Branching on symmetry in a 2-RDM bound: 6 electrons in 6 orbitals of the molecule N#CSS with its N–C bond stretched to 2.60 Å

The molecule CHNS₂ (SMILES N#CSS, with its heavy atoms numbered from the left), with its N–C bond stretched from 1.14 to 2.60 Å. Bond lengths in Å: C–S3 1.69. We keep 6 electrons in 6 localized RHF/6-31G orbitals, and freeze the other 40. Filled in the mean field: 1 = s(N), 2 = s(C), 3 = π(N–C). Empty: 4 = π*(N–C), 5 = π*(C–S3), 6 = p(N).

H = Σ h_pq E_pq + ½ Σ (pq|rs)(E_pq E_rs − δ_qr E_ps), where E_pq = a_p†a_q + b_p†b_q, and a and b annihilate up and down electrons. Our bounds are for this finite model, defined by these rounded integrals, with h_pq = h_qp, (pq|rs) = (qp|rs) = (rs|pq) and all others zero. Repulsion integrals under 2 were replaced by their mean field. All energies are in millihartree.
h11 = −2853, h22 = −2398, h33 = −2098, h44 = −2145, h55 = −1899, h66 = −2392, h12 = −37, h13 = 10, h14 = 8, h16 = −107, h23 = 14, h24 = 2, h26 = −30, h34 = −151, h36 = 4, h46 = −3
(11|11) = 688, (11|22) = 235, (11|33) = 412, (11|44) = 418, (11|55) = 190, (11|66) = 678, (22|22) = 620, (22|33) = 362, (22|44) = 405, (22|55) = 526, (22|66) = 257, (33|33) = 372, (33|44) = 393, (33|55) = 322, (33|66) = 405, (44|44) = 426, (44|55) = 365, (44|66) = 413, (55|55) = 545, (55|66) = 205, (66|66) = 722
(12|12) = 2, (13|13) = 64, (14|14) = 65, (16|16) = 138, (23|23) = 44, (24|24) = 54, (25|25) = 93, (26|26) = 15, (34|34) = 195, (35|35) = 11, (36|36) = 18, (45|45) = 15, (46|46) = 18, (56|56) = 2
(11|16) = −3, (11|23) = −4, (11|24) = −2, (11|26) = 49, (11|34) = 219, (22|13) = −2, (22|14) = −2, (22|16) = 39, (22|23) = 2, (22|26) = −55, (22|34) = −150, (22|36) = −2, (33|13) = −2, (33|14) = −2, (33|16) = 16, (33|23) = −2, (33|34) = 29, (44|12) = −2, (44|13) = −2, (44|14) = −2, (44|16) = 16, (44|23) = −3, (44|26) = −7, (44|34) = 9, (55|12) = −2, (55|13) = −2, (55|14) = −2, (55|16) = 27, (55|24) = 2, (55|26) = −48, (55|34) = −149, (55|36) = −2, (66|16) = 7, (66|23) = −4, (66|24) = −2, (66|26) = 51, (66|34) = 197
(12|16) = 15, (13|14) = 64, (13|23) = 3, (13|24) = −2, (13|36) = 2, (14|23) = 4, (14|24) = −4, (15|25) = −2, (16|34) = −12, (23|24) = −48, (23|34) = −2, (23|36) = −2, (23|46) = 9, (24|34) = −3, (24|36) = 7, (24|46) = −7, (25|56) = −13, (26|34) = 44, (35|45) = −13, (36|46) = 16

We want a narrow window on the energy E of the lowest singlet. Does symmetry help more than further positivity conditions? The variational 2-RDM (two-electron reduced density matrix) lower bound, or bootstrap, is a semidefinite program. Its unknowns are the one- and two-body moments (expectation values), and it minimizes ⟨H⟩ under conditions that the true state meets. The moments that it finds, the minimizer, need not be those of any state. They can be taken real, and averaged over spin rotations and the changes of orbitals' signs that leave H unchanged. We start with the sum rules ⟨N⟩ = 6, ⟨E_pq N⟩ = 6⟨E_pq⟩ and ⟨S²⟩ = 0, and with ⟨O†O⟩ ≥ 0 for every O that removes two electrons (the P condition), adds two (Q) or moves one (G). Our plan from the start is to branch on a symmetry. In the first step we compare that with some cheap conditions, and then we set a target for the gap. At each later step we try further conditions, going on to larger ones, up to a limit, if none gains much. We shortlist them by their results, and from that list keep the cheapest that meets the target, or else the cheapest that gains at least two thirds as much as the best.

For orbital 1, say, α1 = a1†a1, β1 = b1†b1, α1′ = 1 − α1, n1 = E11, m1 = 2 − n1, S1 is its spin, and z1 and s1 project on zero and single occupation. A configuration lists the number of electrons in each orbital. The upper bound comes from a trial state, here the lowest singlet eigenvector, at −9374.725. Its main configurations, with their weights rounded down, are 222000 64.0%, 220200 30.5%, 202020 1.2%, 022002 0.98%, 221001 0.63%, 200220 0.60%. Numbers are computed in floating point unless they are called proved. Proved bounds are rounded outwards. Unproved energies and gains can be off by 1 in their last digit, as we round them so that they add up. Working uses the printed numbers, an expectation value given without working uses the unrounded moments, and a 0 may be a small number rounded.

Step 1. P, Q and G give −9387.487, which leaves a gap of 12.762. We show a few of the moments, rounded, in units of 10⁻³. We mostly pick ones that differ a lot from the trial state's, or that a test below depends on.
moment | meaning | trial state | minimizer
n6 | electrons in p(N) | 48 | 134
z1 | s(N) empty | 15 | 23
m2n6 | holes in s(C) times electrons in p(N) | 7 | 126
S4·S6 | spin correlation of π*(N–C) and p(N) | −6 | −41
E43 | an electron from π(N–C) to π*(N–C) | −26 | −43
E41E13 | electrons from s(N) to π*(N–C) and from π(N–C) to s(N) | 0 | −15
E62E43 | electrons from s(C) to p(N) and from π(N–C) to π*(N–C) | −76 | −285
Against the trial state, the minimizer changes the terms of H that move no electrons by +21.38. Among the others, it saves most on moving an electron from π(N–C) to π*(N–C) (−27.16), then two electrons from s(C) and π(N–C) to π*(N–C) and p(N) (−17.82).
With K = n4 + n5 + n6 electrons excited, ⟨K(K − 1)⟩/⟨K⟩ would be 1 for double excitations alone. It is 1.12 in the trial state and 1.46 in the minimizer, whose excitations come in larger bunches.

To find the numbered tests, we scan thousands of simple inequalities at the minimizer, and pick a few that it breaks, favouring short ones with a large estimated gain.

Erdahl's T2 condition is ⟨O†O + OO†⟩ ≥ 0 for any sum O of products of a creator followed by two annihilators. The three-body terms cancel. T2′ extends T2 by letting each of its two squares add its own single annihilators, on any of the same orbitals, to O.
(1) This tests the amplitude for moving an electron from π(N–C) to π*(N–C) with the T2′ operators u = b1†a1b4, v = α1′a3 and w = β1′a3, writing (u,v) for ⟨u†v + vu†⟩.
(u,u) = ⟨α1β1′β4 + α1′β1β4′⟩ = ⟨α1′ − α1′β1′ − α1′β4 + β1′β4⟩ = 24 − 23 − 11 + 10 = 0
(v,v) = ⟨α1′α3 + α1′α3′⟩ = ⟨α1′⟩ = 24
(w,w) = ⟨β1′α3 + β1′α3′⟩ = ⟨β1′⟩ = 24
(u,v) = ⟨−a1†b4†b1a3⟩ = 6
(u,w) = ⟨a1†b4†b1a3⟩ = −6
(v,w) = ⟨α1′β1′⟩ = 23
For O = u − v + w, (O,O) = 0 + 24 + 24 − 2(6) + 2(−6) − 2(23) = −22, which is impossible. The trial state gives 0.4.

T1 is like T2, but for products of three annihilators. Braces limit O to some orbitals. Doublet or quartet limits O to that spin. We can ask that a few orbitals have a positive reduced density matrix, with only the electron numbers and spins that the other orbitals can complete. Its higher moments are new unknowns, shared with any other condition on those orbitals.
A condition's cost is its number of Lagrange multipliers: one for an equation or inequality, and r(r + 1)/2 for each spin block with r rows, which makes 2034 for P, Q and G. Its least eigenvalue is that of its matrix at the current minimizer, in the moments' units, with a row for each distinct product of operators. Its gain is the rise in the bound when we add it and solve again. A density matrix has a row for each allowed state. Higher moments are chosen to make the least eigenvalue as large as possible, even where kept conditions share them.
To search for good orbitals for a type of condition, we estimate the gains of many choices, solve with up to three of the most promising, and list the best. Other candidates may just take the orbitals of a numbered test. In all we solve with 11 conditions, and list 5.
condition | cost | least eigenvalue | gain
(1) alone | 1 | – | 1.899
(1) with any coefficients | 6 | −8.9 | 1.901
density matrix of {2,4} | 15 | −3.1 | 0.271
T1 on {1,2,6} | 37 | −19 | 0.629
quartet T2 on {1,3,4} | 45 | −7.6 | 1.409

Now consider symmetry. Every term of H changes the number of electrons in {5} by an even amount, so an eigenstate can be taken to have a definite parity there, which is that of the number of singly occupied orbitals.
{5} is even in the trial state, which requires −s5 = 0. The minimizer has ⟨−s5⟩ = −15, which shows that it mixes in the other parity.

We can add the density matrix of such a set with both parities, or branch: solve once with only its even states and once with only its odd ones, and take the lower of the two bounds.
orbitals | both parities | even | odd | gain
{5} | −9387.487 | −9385.552 | −9343.083 | 1.935
As planned, we branch on {5}, which gains more than the best of the conditions above, though we put a low cap on their cost. Adding all of T1 instead would gain 9.003 at a cost of 2695. The odd branch is already above the trial state, so only the even one needs more work, and its gap is 10.827. We set a target of 1.5. From now on, a density matrix keeps only the states that can occur in that branch.

Step 2. The unit is now 10⁻⁴.
moment | meaning | trial state | minimizer
z1 | s(N) empty | 155 | 194
m2n6 | holes in s(C) times electrons in p(N) | 69 | 1054
m3n6 | holes in π(N–C) times electrons in p(N) | 427 | 1065
n5n6 | electrons in π*(C–S3) times electrons in p(N) | 18 | 992
E43 | an electron from π(N–C) to π*(N–C) | −263 | −334
⟨K(K − 1)⟩/⟨K⟩ is 1.44, against 1.12 in the trial state.

The negative eigenvalues of the whole T1 matrix, over spin orbitals, add up to −6212 in those units, with most weight on products of the orbitals 125 (11%), 235 (11%), 146 (9%) and 346 (9%). Those of T2 add up to −24290, led by 2†15 (5%), 6†25 (4%), 2†24 (4%) and 4†25 (4%).

(2) This tests the amplitude for moving two electrons from s(C) and π*(N–C) to π(N–C) and p(N) with the T1 operators u = b1a3a6, v = b1a4a6 and w = b1a2a4.
(u,u) = ⟨β1α3α6 + β1′α3′α6′⟩ = ⟨α6 + β1′α3′ − β1′α6 − α3′α6⟩ = 471 + 114 − 194 − 313 = 78
(v,v) = ⟨β1α4α6 + β1′α4′α6′⟩ = ⟨β1′ − β1′α4 − β1′α6 + α4α6⟩ = 199 − 86 − 194 + 68 = −13, which is already impossible
(w,w) = ⟨β1α2α4 + β1′α2′α4′⟩ = ⟨α4 + β1′α2′ − β1′α4 − α2′α4⟩ = 2938 + 164 − 86 − 132 = 2884
(u,v) = ⟨−a4†a3β1′ + a4†a3α6⟩ = −56 + (−2) = −58
(u,w) = ⟨a3†a6†a4a2⟩ = −582
(v,w) = ⟨a6†a2β1′ − a6†a2α4⟩ = 5 − 183 = −178
For O = 6u + 6v + w, (O,O) = 36(78) + 36(−13) + 2884 + 72(−58) + 12(−582) + 12(−178) = −8072, which is impossible. The trial state gives 1843. Mixing in 8072/9915 ≈ 81% of the trial state would repair it, so alone it can close at most that much of the gap.

(3) This tests the amplitude for moving an electron from π(N–C) to π*(N–C) with the T2 operators u = b1†a1a3, v = b1†a1a4 and w = b2†a1a4.
(u,u) = ⟨α1β1′α3 + α1′β1α3′⟩ = ⟨β1′ − α1′β1′ + α1′α3′ − β1′α3′⟩ = 199 − 194 + 112 − 114 = 3
(v,v) = ⟨α1β1′α4 + α1′β1α4′⟩ = ⟨α1′ − α1′β1′ − α1′α4 + β1′α4⟩ = 199 − 194 − 86 + 86 = 5
(w,w) = ⟨α1β2′α4 + α1′β2α4′⟩ = ⟨α1′ − α1′β2′ − α1′α4 + β2′α4⟩ = 199 − 164 − 86 + 177 = 126
(u,v) = ⟨−a4†a3α1′ + a4†a3β1′⟩ = −1 + 56 = 55
(u,w) = ⟨−a4†b1†b2a3⟩ = 39
(v,w) = ⟨b2†b1α1′ − b2†b1α4⟩ = 9 − (−15) = 24
For O = 7u − 7v − w, (O,O) = 49(3) + 49(5) + 126 − 98(55) − 14(39) + 14(24) = −5082, which is impossible. The trial state gives 289.

Three sets in braces give the orbitals for each of O's three factors.
We solve with 18 conditions, and list 9.
condition | cost | least eigenvalue | gain
(2) alone | 1 | – | 1.306
(1) with any coefficients | 6 | −72 | 1.172
(2) with any coefficients | 6 | −122 | 1.512
(3) with any coefficients | 6 | −52 | 1.134
T1 on {1,2,5} | 37 | −168 | 0.105
quartet T2 on {1,3,4} | 45 | −81 | 1.156
T1 on {1}{2,6}{3,4} | 46 | −175 | 2.302
density matrix of {2,3,4} | 104 | −15 | 2.003
T2 on {2,6}†{2,6}{3,4} | 172 | −250 | 4.601
We keep T2 on {2,6}†{2,6}{3,4}, and the gap falls to 6.226.

Step 3.
moment | meaning | trial state | minimizer
z1 | s(N) empty | 155 | 188
m2n6 | holes in s(C) times electrons in p(N) | 69 | 915
n5n6 | electrons in π*(C–S3) times electrons in p(N) | 18 | 814
E43 | an electron from π(N–C) to π*(N–C) | −263 | −320
E41E13 | electrons from s(N) to π*(N–C) and from π(N–C) to s(N) | −2 | −118
⟨K(K − 1)⟩/⟨K⟩ is 1.37, against 1.12 in the trial state.

The negative eigenvalues of T1 add up to −4022, led by 146 (11%), 235 (11%), 125 (8%) and 346 (7%). Those of T2 add up to −16604, led by 5†26 (4%), 2†34 (4%), 4†25 (3%) and 6†15 (3%).

(4) This tests the amplitude for moving an electron from π(N–C) to π*(N–C) with the T2′ operators u = b1†a1b3, v = b1†a1b4 and w = α1′a3.
(u,u) = ⟨α1β1′β3 + α1′β1β3′⟩ = ⟨β1′ − α1′β1′ + α1′β3′ − β1′β3′⟩ = 193 − 188 + 81 − 81 = 5
(v,v) = ⟨α1β1′β4 + α1′β1β4′⟩ = ⟨α1′ − α1′β1′ − α1′β4 + β1′β4⟩ = 193 − 188 − 92 + 94 = 7
(w,w) = ⟨α1′α3 + α1′α3′⟩ = ⟨α1′⟩ = 193
(u,v) = ⟨−b4†b3α1′ + b4†b3β1′⟩ = −36 + (−11) = −47
(u,w) = ⟨−a1†b3†b1a3⟩ = 0
(v,w) = ⟨−a1†b4†b1a3⟩ = 48
For O = 5u + 5v − w, (O,O) = 25(5) + 25(7) + 193 + 50(−47) − 10(0) − 10(48) = −2337, which is impossible. The trial state gives 236.

We solve with 15 conditions, and list 7.
condition | cost | least eigenvalue | gain
quartet T2 on {1,3,4} | 45 | −78 | 0.753
T2′ on {1}†{1}{3,4} | 58 | −90 | 0.824
quartet T2 on {1,2,3,4}†{1,4}{3,4} | 78 | −89 | 0.869
(4) for every choice of orbitals | 120 | – | 0.708
T2 on {1,3,4}†{1}{2,3,4} | 216 | −115 | 1.454
T1 on {1,3,4,6} | 220 | −93 | 0.839
doublet T2 on {1,3}†{1,3}{2,3,4} | 253 | −102 | 1.311
We keep T2 on {1,3,4}†{1}{2,3,4}, and the gap falls to 4.772.

Step 4.
moment | meaning | trial state | minimizer
z2 | s(C) empty | 192 | 231
m2n5 | holes in s(C) times electrons in π*(C–S3) | 753 | 975
m2n6 | holes in s(C) times electrons in p(N) | 69 | 897
n5n6 | electrons in π*(C–S3) times electrons in p(N) | 18 | 777
E62E43 | electrons from s(C) to p(N) and from π(N–C) to π*(N–C) | −761 | −1803
Against the trial state, the minimizer changes the terms of H that move no electrons by +7.59. Among the others, it saves most on moving two electrons from s(C) and π(N–C) to π*(N–C) and p(N) (−9.34), then an electron from π(N–C) to π*(N–C) (−8.41).
⟨K(K − 1)⟩/⟨K⟩ is 1.32, against 1.12 in the trial state.

The negative eigenvalues of T1 add up to −3366, led by 235 (10%), 146 (9%), 125 (9%) and 346 (8%). Those of T2 add up to −13660, led by 5†26 (5%), 2†34 (4%), 6†15 (3%) and 2†15 (3%).

(5) X = α2′ + β2′ − α5 takes integer values, so X(X − 1) ≥ 0.
⟨½X(X − 1)⟩ = ⟨α5 + α2′β2′ − α2′α5 − β2′α5⟩ = 246 + 231 − 244 − 244 = −11, which is impossible. The trial state gives 4.3.

(6) This tests the amplitude for moving a pair from s(N) to p(N) with the T1 operators u = a2a6b6 and v = a1b1a2.
(u,u) = ⟨α2α6β6 + α2′α6′β6′⟩ = ⟨α2′ − α2′α6 − α2′β6 + α6β6⟩ = 330 − 255 − 194 + 166 = 47
(v,v) = ⟨α1β1α2 + α1′β1′α2′⟩ = ⟨1 − α1′ − β1′ − α2′ + α1′β1′ + α1′α2′ + β1′α2′⟩ = 10000 − 171 − 171 − 330 + 165 + 111 + 116 = 9720
(u,v) = ⟨a6†b6†b1a1⟩ = −1194
For O = 8u + v, (O,O) = 64(47) + 9720 + 16(−1194) = −6376, which is impossible. The trial state gives 11757.

We solve with 18 conditions, and list 9.
condition | cost | least eigenvalue | gain
(6) with any coefficients | 3 | −98 | 0.064
density matrix of {5,6} | 7 | −30 | 0.017
density matrix of {2,5} | 7 | −5.5 | 0.028
(5) for every choice of orbitals | 30 | – | 0.028
quartet T2 on {1,2,6} | 45 | −44 | 0.143
T2 on {1,2,6}†{1}{3,4} | 99 | −36 | 0.191
density matrix of {1,2,6} | 104 | −8.3 | 0.440
quartet T2 on {1,4}†{1,3,4,6}{2,3,4,6} | 210 | −63 | 0.626
T1 on {5}{2,3,4}{1,2,4,6} | 255 | −94 | 1.805
We keep T1 on {5}{2,3,4}{1,2,4,6}, and the gap falls to 2.967.

Step 5.
moment | meaning | trial state | minimizer
n4 | electrons in π*(N–C) | 6468 | 6214
m2n6 | holes in s(C) times electrons in p(N) | 69 | 825
n5n6 | electrons in π*(C–S3) times electrons in p(N) | 18 | 663
E43 | an electron from π(N–C) to π*(N–C) | −263 | −342
E63² | a pair from π(N–C) to p(N) | −132 | −664

The negative eigenvalues of T1 add up to −925, led by 266 (25%), 226 (16%), 146 (6%) and 334 (6%). Those of T2 add up to −7098, led by 3†26 (6%), 5†26 (5%), 6†35 (4%) and 5†25 (3%).

(7) This tests the amplitude for moving a pair from s(N) to p(N) with the T1 operators u = a2a6b6, v = a1b1a2 and w = a2a3b3.
(u,u) = ⟨α2α6β6 + α2′α6′β6′⟩ = ⟨α2′ − α2′α6 − α2′β6 + α6β6⟩ = 51
(v,v) = ⟨α1β1α2 + α1′β1′α2′⟩ = ⟨1 − α1′ − β1′ − α2′ + α1′β1′ + α1′α2′ + β1′α2′⟩ = 9711
(w,w) = ⟨α2α3β3 + α2′α3′β3′⟩ = ⟨1 − α2′ − α3′ − β3′ + α2′α3′ + α2′β3′ + α3′β3′⟩ = 6651
(u,v) = ⟨a6†b6†b1a1⟩ = −1185
(u,w) = ⟨a6†b6†b3a3⟩ = −332
(v,w) = ⟨a3†b3†b1a1⟩ = 151
For O = 17u + 2v + w, (O,O) = 289(51) + 4(9711) + 6651 + 68(−1185) + 34(−332) + 4(151) = −31030, which is impossible. The trial state gives 57899.

(8) X = β1′ + α3′ + β3′ − α4 − β4 − α5 takes integer values, so X(X − 1) ≥ 0.
⟨½X(X − 1)⟩ = ⟨α4 + β4 + α5 + β1′α3′ + β1′β3′ − β1′α4 − β1′β4 − β1′α5 + α3′β3′ − α3′α4 − β3′α4 − α3′β4 − β3′β4 − α3′α5 − β3′α5 + α4β4 + α4α5 + β4α5⟩ = 3107 + 3107 + 216 + 39 + 39 − 42 − 42 − 76 + 3137 − 3103 − 3071 − 3071 − 3103 − 148 − 148 + 3006 + 56 + 56 = −41, which is impossible. The trial state gives 197. So alone it can close at most 41/238 ≈ 17% of the gap.

We solve with 37 conditions, and list 12. From a long list like this one we also drop some at random, but never the best of all.
condition | cost | least eigenvalue | gain
(8) alone | 1 | – | 0.026
(7) with any coefficients | 6 | −106 | 0.077
quartet T2 on {3,4,6} | 45 | −30 | 0.147
doublet T2 on {3,4,6}†{5}{2,3,6} | 171 | −31 | 0.024
density matrices of {1,2,6}, {1,5,6} and {2,5,6} | 184 | −27 | 0.660
quartet T2 on {1,4}†{1,3,4,6}{2,3,4,6} | 210 | −25 | 0.325
T1 on {1,2,3,6} | 220 | −116 | 0.131
quartet T2 on {2,3,4,6} | 300 | −74 | 0.404
T2′ on {2,5,6} | 606 | −198 | 0.361
all of T1 | 2695 | −131 | 0.590
quartet T2 on {1,2,3,4,6}†{1,3,4,5,6}{2,3,4,5,6} | 2850 | −87 | 0.990
doublet T2 on {2,3,4,6}†{1,2,3,6}{1,2,4,6} | 4278 | −82 | 0.629
We keep the density matrices of {1,2,6}, {1,5,6} and {2,5,6}, and the gap falls to 2.307.

Step 6.
moment | meaning | trial state | minimizer
n4 | electrons in π*(N–C) | 6468 | 6249
n6 | electrons in p(N) | 478 | 687
S4·S6 | spin correlation of π*(N–C) and p(N) | −65 | −122
E43 | an electron from π(N–C) to π*(N–C) | −263 | −300
E62E43 | electrons from s(C) to p(N) and from π(N–C) to π*(N–C) | −761 | −1320

The negative eigenvalues of T1 add up to −516, led by 344 (13%), 234 (12%), 136 (10%) and 146 (9%). Those of T2 add up to −3105, led by 6†34 (6%), 4†34 (5%), 3†34 (5%) and 4†25 (5%).

(9) This tests the amplitude for moving an electron from π(N–C) to π*(N–C) with the T2 operators u = b4†a4a6, v = b6†a3a4, w = b2†a3a4 and x = b4†a3a6.
(u,u) = ⟨α4β4′α6 + α4′β4α6′⟩ = ⟨β4 − α4β4 + α4α6 − β4α6⟩ = 12
(v,v) = ⟨α3α4β6′ + α3′α4′β6⟩ = ⟨α4 − α3′α4 + α3′β6 − α4β6⟩ = 5
(w,w) = ⟨β2′α3α4 + β2α3′α4′⟩ = ⟨α3′ − β2′α3′ + β2′α4 − α3′α4⟩ = 116
(x,x) = ⟨α3β4′α6 + α3′β4α6′⟩ = ⟨α6 + α3′β4 − α3′α6 − β4α6⟩ = 3137
(u,v) = ⟨a6†b6†b4a3⟩ = 9
(u,w) = ⟨a6†b2†b4a3⟩ = −16
(u,x) = ⟨−a4†a3β4 + a4†a3α6⟩ = −225
(v,w) = ⟨b6†b2α3′ − b6†b2α4⟩ = −20
(v,x) = ⟨−a6†b6†b4a4⟩ = −213
(w,x) = ⟨−a4†b4†b2a6⟩ = −42
For O = 8u + 8v + 2w + x, (O,O) = 64(12) + 64(5) + 4(116) + 3137 + 128(9) + 32(−16) + 16(−225) + 32(−20) + 16(−213) + 4(−42) = −2487, which is impossible. The trial state gives 1264. So alone it can close at most 2487/3751 ≈ 66% of the gap.

We solve with 9 conditions, and list 8.
condition | cost | least eigenvalue | gain
(9) alone | 1 | – | 0.067
T2 on {2,4,6}†{3,4}{3,6} | 276 | −28 | 0.120
T1 on {1,2,6}{2,3,4,6}{2,3,4,6} | 650 | −38 | 0.276
density matrix of {2,3,4,6} | 740 | −2.7 | 0.687
quartet T2 on {1,2,3,4,6} | 1275 | −55 | 0.730
all of T1 | 2695 | −60 | 0.512
quartet T2 on {1,2,3,4,6}†{1,3,4,5,6}{2,3,4,5,6} | 2850 | −55 | 0.735
T2 on {1,2,3,4,6}†{1,3,4,6}{2,3,4,6} | 7945 | −86 | 1.174
We keep T2 on {1,2,3,4,6}†{1,3,4,6}{2,3,4,6}, and the gap falls to 1.133.

That meets the target. Without branching, the same additions and the density matrix of {5} with both parities would leave 2.348. For comparison, the even branch would leave 2.520 with all of T1 at a cost of 2695, or 0.458 with all of T2′ at a cost of 30201.

For the conditions that we kept, the Lagrange multipliers write H as a constant plus terms with nonnegative expectation values (a sum-of-squares certificate, too long to print). Rounding them and the trial state, checking in exact arithmetic and rounding the result outwards proves that the odd branch is at least −9343.084, and that −9375.859 ≤ E ≤ −9374.724.
Evaluating the certificate in the trial state shows where the remaining gap is, rounded so as to add up: 0.043 in P, 0.229 in Q, 0.373 in G, 0.167 in T1 on {5}{2,3,4}{1,2,4,6}, 0.103 in the density matrices of {1,2,6}, {1,5,6} and {2,5,6} and 0.218 in T2 on {1,2,3,4,6}†{1,3,4,6}{2,3,4,6}. The other conditions have under 0.001 each.